Three-index conditions on a few orbitals: 1,2,4-trioxolane (C₂H₄O₃) with C1–H2 and C2–H3 at 1.9 Å, (8e, 8o)

The model geometry is C2, with these bond lengths in Å: C1–O1, C2–O1 1.41; C1–O3, C2–O2 1.40; O2–O3 1.42; C1–H1, C2–H4 1.09; C1–H2, C2–H3 1.10. Angles: C2–O1–C1 105°, O3–C1–O1 106°, H1–C1–O1 111°, H2–C1–O1 109°. Dihedrals: H1–C1–O1–C2 −130°, H2–C1–O1–C2 107°, C2–O1–C1–O3 about −14°. From there C1–H2 and C2–H3 are set to 1.9 Å, the pieces moving rigidly. H is the Coulomb Hamiltonian of 8 electrons in the 8 natural orbitals of a ¹A CASSCF/6-31G solution, with 16 inner orbitals (9 a, 7 b) kept full. This finite model is defined by its integrals in double precision, and its lower bounds say nothing about the continuum.

Orbitals (C2 labels; main atomic weights):
1 (a): σ(C1–O1, C2–O1); O1 2p 64%, C 2p 22%
2 (b): σ(C1–O1, C2–O1); O1 2p 58%, C 2p 31%
3 (a): σ(C1–H2, C2–H3); H2/H3 1s 47%, C 2p 41%
4 (b): σ(C1–H2, C2–H3); H2/H3 1s 53%, C 2p 34%
5 (a): σ*(C1–H2, C2–H3); H2/H3 1s 53%, C 2p 33%
6 (b): σ*(C1–H2, C2–H3); H2/H3 1s 46%, C 2p 35%
7 (b): σ*(C1–O1, C2–O1); C 2p 44%, O1 2p 36%
8 (a): σ*(C1–O1, C2–O1); C 2p 41%, O1 2p 17%, O1 2s 14%, non-valence 13%

The determinant Φ with occupations |22220000⟩ lies at −302.0922 hartree. E is H's lowest singlet eigenvalue, in millihartree (mEh) from there, and −E will be called the correlation energy. On which orbitals must T1 and T2′ be imposed to mend the DQG lower bound?

Energy bounds are rounded outwards (lower ones down, upper ones up). The gaps and percentages that follow come from the printed numbers.

⟨H⟩ is linear in the one- and two-electron density matrices (the moments), so its minimum under conditions that every state obeys is a lower bound, here certified in interval arithmetic. The minimizing moments are called the optimum. With annihilators a, occupations n = a†a and their total N, ⟨B†B⟩ ≥ 0 for any linear combination B of monomials aa (D), a†a† (Q) or a†a (G). For aaa (T1) or a†aa (T2), the three-electron terms cancel in ⟨B†B + BB†⟩ ≥ 0. T2′ is ⟨B†B + CC†⟩ ≥ 0, where C is of type a†aa and B adds single annihilators to it. The moments are spin-invariant, and obey the sum rules ⟨X(N − 8)⟩ = ⟨XS_z⟩ = 0 for X = 1 or a†a.

Full CI (900 ¹A functions) gives a state Ψ with the leading weights |22220000⟩ 0.807, |22111100⟩ 0.078, |22202000⟩ 0.025, |22200200⟩ 0.020, |22022000⟩ 0.019, |22020200⟩ 0.016 and occupations 1.977, 1.972, 1.829, 1.811, 0.189, 0.171, 0.026, 0.025. Ψ proves E ≤ −166.928 and is numerically exact, so a lower bound's gap to that is its own slack. DQG gives E ≥ −173.31 in 0.4 s, a gap of 6.382 mEh, or 3.8% of the correlation energy.

Restricted to k orbitals, T1 and T2′ are matrices with one row for each operator, or k(2k² − k + 1) spin-adapted rows. The DQG optimum, with (uncertified) occupations 1.973, 1.969, 1.829, 1.807, 0.193, 0.172, 0.030, 0.027, violates them by over 10⁻⁵ on 1 of the 28 pairs, 27 of the 56 triples and 61 of the 70 quadruples of orbitals. An eigenvalue is the least value of a condition's mean square over B with coefficients of norm 1. Each line below adds the conditions on one of the most violated sets to DQG, or on all sets of a size at once, as separate matrices.
orbitals | rows | lowest eigenvalue | E ≥ | DQG gap closed
{3,8} | 14 | −0.00003 | −173.31 | 0%
{2,3,4} | 48 | −0.0024 | −173.31 | 0%
{3,4,8} | 48 | −0.0021 | −173.31 | 0%
{1,3,8} | 48 | −0.0020 | −173.31 | 0%
{3,4,5,6} | 116 | −0.0060 | −173.13 | 2.8%
{1,2,7,8} | 116 | −0.0040 | −172.83 | 7.5%
{5,6,7,8} | 116 | −0.0035 | −173.26 | 0.8%
{3,4,7,8} | 116 | −0.0033 | −173.28 | 0.5%
all pairs | 392 | – | −173.31 | 0%
all triples | 2688 | – | −173.14 | 2.7%
all quadruples | 8120 | – | −172.42 | 14%

Now grow the best of those quadruples, 1, 2 [σ(C1–O1, C2–O1)] and 7, 8 [σ*(C1–O1, C2–O1)], by adding each time the orbital that exposes the lowest eigenvalue. The DQG optimum violates T1 on the set. Take B₁ = a₇↑a₂↓a₁↑ and B₂ = a₈↑a₁↓a₁↑ (braces are anticommutators).
rounded mean of | Ψ | DQG
{B₁†, B₁} = n₁↑n₂↓n₇↑ + (1−n₁↑)(1−n₂↓)(1−n₇↑) = 1 − n₁↑ − n₂↓ − n₇↑ + n₁↑n₂↓ + n₁↑n₇↑ + n₂↓n₇↑ | 0.0070 | 0.0052
{B₂†, B₂} = n₁↑n₁↓n₈↑ + (1−n₁↑)(1−n₁↓)(1−n₈↑) | 0.0023 | 0.0001
{B₁†, B₂} = [n₁↑ + (1−n₁↑)]a†₂↓a†₇↑a₈↑a₁↓ = a†₂↓a†₇↑a₈↑a₁↓ | −0.0030 | −0.0033
In the last column the cross term's size exceeds the Cauchy–Schwarz limit √(0.0052×0.0001) = 0.0007. For B = B₁ + 2B₂, ⟨B†B + BB†⟩ = 0.0052 + 4×0.0001 − 4×0.0033 = −0.0076, against 0.0042 in Ψ.
The DQG optimum violates T2′ on the set. Take B₁ = a†₈↓a₈↑a₂↑ and B₂ = a†₇↓a₈↑a₁↑.
rounded mean of | Ψ | DQG
{B₁†, B₁} = n₂↑n₈↑(1−n₈↓) + (1−n₂↑)(1−n₈↑)n₈↓ = n₈↓ + n₂↑n₈↑ − n₂↑n₈↓ − n₈↑n₈↓ | 0.0071 | 0.0040
{B₂†, B₂} = n₁↑(1−n₇↓)n₈↑ + (1−n₁↑)n₇↓(1−n₈↑) | 0.0023 | 0.0000
{B₁†, B₂} = −[n₈↑ + (1−n₈↑)]a†₂↑a†₇↓a₈↓a₁↑ = −a†₂↑a†₇↓a₈↓a₁↑ | 0.0030 | 0.0033
In the last column B₂ has a mean square of about zero, which by Cauchy–Schwarz leaves no room for such a cross term. For B = B₁ − B₂, ⟨B†B + BB†⟩ = 0.0040 + 0.0000 − 2×0.0033 = −0.0026, against 0.0034 in Ψ. With 116 rows on {1,2,7,8} (0.5 s), E ≥ −172.83: 7.5% of the DQG gap is closed.

Adding orbital 3, 4, 5 or 6 would expose an eigenvalue of −0.0038, −0.0026, −0.0027 or −0.0030, so 3 [σ(C1–H2, C2–H3)] is next. The previous optimum violates T1 on the enlarged set. Take B₁ = a₇↑a₃↑a₂↑ and B₂ = a₇↑a₂↑a₁↑.
rounded mean of | Ψ | optimum
{B₁†, B₁} = n₂↑n₃↑n₇↑ + (1−n₂↑)(1−n₃↑)(1−n₇↑) = 1 − n₂↑ − n₃↑ − n₇↑ + n₂↑n₃↑ + n₂↑n₇↑ + n₃↑n₇↑ | 0.00210 | 0.00241
{B₂†, B₂} = n₁↑n₂↑n₇↑ + (1−n₁↑)(1−n₂↑)(1−n₇↑) | 0.00049 | 0.00035
{B₁†, B₂} = −[n₂↑n₇↑ − (1−n₂↑)(1−n₇↑)]a†₃↑a₁↑ = (1 − n₂↑ − n₇↑)a†₃↑a₁↑ | 0.00003 | −0.00125
In the last column the cross term's size exceeds the Cauchy–Schwarz limit √(0.00241×0.00035) = 0.00092. For B = B₁ + 2B₂, ⟨B†B + BB†⟩ = 0.00241 + 4×0.00035 − 4×0.00125 = −0.00119, against 0.00418 in Ψ.
The previous optimum violates T2′ on the enlarged set. Take B₁ = a†₃↑a₇↑a₂↑ and B₂ = a†₃↑a₈↑a₁↑.
rounded mean of | Ψ | optimum
{B₁†, B₁} = n₂↑(1−n₃↑)n₇↑ + (1−n₂↑)n₃↑(1−n₇↑) = n₃↑ − n₂↑n₃↑ + n₂↑n₇↑ − n₃↑n₇↑ | 0.0031 | 0.0018
{B₂†, B₂} = n₁↑(1−n₃↑)n₈↑ + (1−n₁↑)n₃↑(1−n₈↑) | 0.0023 | 0.0003
{B₁†, B₂} = [(1−n₃↑) + n₃↑]a†₂↑a†₇↑a₈↑a₁↑ = a†₂↑a†₇↑a₈↑a₁↑ | −0.0019 | −0.0017
In the last column the cross term's size exceeds the Cauchy–Schwarz limit √(0.0018×0.0003) = 0.0007. For B = B₁ + B₂, ⟨B†B + BB†⟩ = 0.0018 + 0.0003 − 2×0.0017 = −0.0013, against 0.0016 in Ψ. With 230 rows on {1,2,3,7,8} (0.7 s), E ≥ −172.53: 12% of the DQG gap is closed.

Adding orbital 4, 5 or 6 would expose an eigenvalue of −0.0034, −0.0043 or −0.0049, so 6 [σ*(C1–H2, C2–H3)] is next. The previous optimum violates T1 on the enlarged set. Take B₁ = a₇↑a₆↑a₁↑, B₂ = a₈↑a₆↑a₂↑ and B₃ = a₈↑a₇↑a₂↑.
rounded mean of | Ψ | optimum
{B₁†, B₁} = n₁↑n₆↑n₇↑ + (1−n₁↑)(1−n₆↑)(1−n₇↑) = 1 − n₁↑ − n₆↑ − n₇↑ + n₁↑n₆↑ + n₁↑n₇↑ + n₆↑n₇↑ | 0.0091 | 0.0117
{B₂†, B₂} = n₂↑n₆↑n₈↑ + (1−n₂↑)(1−n₆↑)(1−n₈↑) | 0.0100 | 0.0094
{B₃†, B₃} = n₂↑n₇↑n₈↑ + (1−n₂↑)(1−n₇↑)(1−n₈↑) | 0.0007 | 0.0004
{B₁†, B₂} = [n₆↑ + (1−n₆↑)]a†₁↑a†₇↑a₈↑a₂↑ = a†₁↑a†₇↑a₈↑a₂↑ | −0.0088 | −0.0091
{B₁†, B₃} = −[n₇↑ + (1−n₇↑)]a†₁↑a†₆↑a₈↑a₂↑ = −a†₁↑a†₆↑a₈↑a₂↑ | −0.0015 | −0.0026
{B₂†, B₃} = [n₂↑n₈↑ − (1−n₂↑)(1−n₈↑)]a†₆↑a₇↑ = −(1 − n₂↑ − n₈↑)a†₆↑a₇↑ | 0.0016 | 0.0005
For B = B₁ + B₂ + 2B₃, the last column gives ⟨B†B + BB†⟩ = 0.0117 + 0.0094 + 4×0.0004 − 2×0.0091 − 4×0.0026 + 4×0.0005 = −0.0039, against 0.0047 in Ψ.
The previous optimum violates T2′ on the enlarged set. Take B₁ = a†₃↓a₆↑a₁↑, B₂ = a†₁↓a₈↑a₂↑ and B₃ = a†₂↓a₈↑a₁↑, with {B₁†, B₂} = 0.
rounded mean of | Ψ | optimum
{B₁†, B₁} = n₁↑(1−n₃↓)n₆↑ + (1−n₁↑)n₃↓(1−n₆↑) = n₃↓ − n₁↑n₃↓ + n₁↑n₆↑ − n₃↓n₆↑ | 0.0545 | 0.0590
{B₂†, B₂} = (1−n₁↓)n₂↑n₈↑ + n₁↓(1−n₂↑)(1−n₈↑) | 0.0126 | 0.0138
{B₃†, B₃} = n₁↑(1−n₂↓)n₈↑ + (1−n₁↑)n₂↓(1−n₈↑) | 0.0020 | 0.0016
{B₁†, B₃} = −[n₁↑ + (1−n₁↑)]a†₂↓a†₆↑a₈↑a₃↓ = −a†₂↓a†₆↑a₈↑a₃↓ | 0.0020 | 0.0075
{B₂†, B₃} = −[n₈↑ + (1−n₈↑)]a†₂↑a†₂↓a₁↓a₁↑ = −a†₂↑a†₂↓a₁↓a₁↑ | −0.0040 | −0.0044
For B = B₁ − 2B₂ − 6B₃, the last column gives ⟨B†B + BB†⟩ = 0.0590 + 4×0.0138 + 36×0.0016 − 12×0.0075 − 24×0.0044 = −0.0238, against 0.0569 in Ψ. With 402 rows on {1,2,3,6,7,8} (1.2 s), E ≥ −171.41: 30% of the DQG gap is closed.

Adding orbital 4 or 5 would expose an eigenvalue of −0.0046 or −0.0055, so 5 [σ*(C1–H2, C2–H3)] is next. With 644 rows on {1,2,3,5,6,7,8} (2.6 s), E ≥ −169.92: 53% of the DQG gap is closed.

Orbital 4 [σ(C1–H2, C2–H3)] comes last. With 968 rows on {1,2,3,4,5,6,7,8} (7.0 s), E ≥ −167.201: 96% of the DQG gap is closed, and 0.273 mEh (0.16% of the correlation energy) is left.

Leaving one orbital out loses part of the full gain, from DQG to T1 and T2′ on all orbitals:
orbital | occupation in Ψ | E ≥ | share of the full gain lost
1 [σ(C1–O1, C2–O1)] | 1.977 | −171.02 | 63%
2 [σ(C1–O1, C2–O1)] | 1.972 | −171.75 | 74%
3 [σ(C1–H2, C2–H3)] | 1.829 | −170.29 | 51%
4 [σ(C1–H2, C2–H3)] | 1.811 | −169.92 | 45%
5 [σ*(C1–H2, C2–H3)] | 0.189 | −170.16 | 48%
6 [σ*(C1–H2, C2–H3)] | 0.171 | −170.24 | 50%
7 [σ*(C1–O1, C2–O1)] | 0.026 | −171.29 | 67%
8 [σ*(C1–O1, C2–O1)] | 0.025 | −171.45 | 70%

So 7 of the 8 orbitals, with 67% of the rows, bring 55% of what all 8 gain.